How low can the energy of MoS₂ go?

74 nonrelativistic electrons move in the continuum among 3 fixed point nuclei: one of charge 42 and two of charge 16. All Coulomb terms are included. E is the infimum of the ground-state energy, in hartrees, over all positions of the nuclei at which balls around them don't overlap, of radius 1.4 bohr for Mo and 1.4 bohr for S. Bound it by hand.

Final and intermediate bounds are rounded outwards (lower ones down, upper ones up) unless marked ≈, with the constant K rounded down. Gaps come from the printed bounds.

1. The united atom. Drop every repulsion, and give a nucleus of charge Z the share Z/74 of the kinetic energy. The Hamiltonian becomes an average of bare atoms of charge 74, whose shells fill as 2, 8, 18, 32, 14:
E ≥ −2738·(2 + 8/4 + 18/9 + 32/16 + 14/25) ≥ −23440.

2. The nearest nucleus. The potential is linear in each nuclear charge, so at worst each is 0 or 42. By Baxter's inequality the whole potential energy is at least −Σ 85/dᵢ, where dᵢ is electron i's distance from the nearest nucleus. The kinetic energy at density ρ is at least K∫ρ^(5/3) (Lieb–Thirring), with K = 2.23 (Frank, Hundertmark, Jex and Nam), and Kρ^(5/3) − Wρ ≥ −cW₊^(5/2) with c = 0.4(0.6/K)^(3/2). Here c ≤ 0.0559. For W = 85/d − 85/0.2, ∫W₊^(5/2) ≤ 3·(5π²/4)·85^(5/2)·√0.2 ≤ 1103000, so
E ≥ −0.0559·1103000 − 74·85/0.2 ≥ −93110.

3. Neutral balls. By Lieb and Oxford, Σ 1/rᵢⱼ averages at least the Hartree energy D less 1.68∫ρ^(4/3). Since 1.68ρ^(4/3) ≤ 0.12ρ^(5/3) + 0.84²ρ/0.12, that costs 0.84²·74/0.12 ≤ 435.2 and leaves K = 2.11, with c ≤ 0.0607. Replace D by its tangent at a set of spherical clouds, each of which screens one nucleus to W = Z(1 − r/R)²/r within a radius R that fits in its ball. By Newton's theorem the clouds' mutual energy cancels the nuclear repulsion. Each cloud's own energy is 2Z²/(3R), and ∫W^(5/2) = (2048π/693)Z^(5/2)√R.
Mo, with R = 0.51: 2·42²/(3·0.51) + 0.0607·(2048π/693)·42^(5/2)·√0.51 ≤ 6907
S, with R = 0.7: 2·16²/(3·0.7) + 0.0607·(2048π/693)·16^(5/2)·√0.7 ≤ 726.7
So E ≥ −6907 − 2·726.7 − 435.2 ≥ −8800.

4. Separate atoms as the trial state. For this bound, take the fillings 1s² 2p⁶ 2s² 3d¹⁰ 3s² 3p⁶ 4f¹⁴ and 1s² 2p⁶ 2s² 3d⁶, which needn't be the atom's own. Average over determinants and drop exchange. By Newton's theorem each pair repels by at most ⟨1/r⟩ of its later member, so each subshell sees a point charge Z* and can be hydrogenic. Within a nodeless one there is a further factor 1 − C(4n, 2n)/16ⁿ, at most 5/8 for 1s, 0.73 for 2p, 0.78 for 3d and 0.81 for 4f. Some combination of hydrogenic 2p and 3p is orthogonal to the 2p already chosen, and serves as 3p with energy at most −Z*²/18; likewise for 2s and 3s.
Mo 1s²: Z* = 42 − 5/16 = 41.6875, energy −2·41.6875²/2 ≤ −1737
Mo 2p⁶: Z* = 42 − 2 − 2.5·0.73 = 38.175, energy −6·38.175²/8 ≤ −1092
Mo 2s²: Z* = 42 − 8 − 0.5 = 33.5, energy −2·33.5²/8 ≤ −280
Mo 3d¹⁰: Z* = 42 − 10 − 4.5·0.78 = 28.49, energy −10·28.49²/18 ≤ −450
Mo 3s²: Z* = 42 − 20 − 0.5 = 21.5, energy −2·21.5²/18 ≤ −51
Mo 3p⁶: Z* = 42 − 22 − 2.5 = 17.5, energy −6·17.5²/18 ≤ −102
Mo 4f¹⁴: Z* = 42 − 28 − 6.5·0.81 = 8.735, energy −14·8.735²/32 ≤ −33
S 1s²: Z* = 16 − 5/16 = 15.6875, energy −2·15.6875²/2 ≤ −246.0
S 2p⁶: Z* = 16 − 2 − 2.5·0.73 = 12.175, energy −6·12.175²/8 ≤ −111.1
S 2s²: Z* = 16 − 8 − 0.5 = 7.5, energy −2·7.5²/8 ≤ −14.0
S 3d⁶: Z* = 16 − 10 − 2.5·0.78 = 4.05, energy −6·4.05²/18 ≤ −5.4
Adding the atoms, E ≤ −3745 − 2·376.5 ≤ −4490.

Result: −8800 ≤ E ≤ −4490. Relative to the trial state's total binding, 4490, the gaps are 422% (united atom), 1974% (Baxter and Lieb–Thirring) and 96.0% (neutral balls). Step 1 isn't extensive: for 3 copies of MoS₂ the united atom gives −24642·(2 + 8/4 + 18/9 + 32/16 + 50/25 + 72/36 + 40/49) ≈ −315800, below step 2's −279330.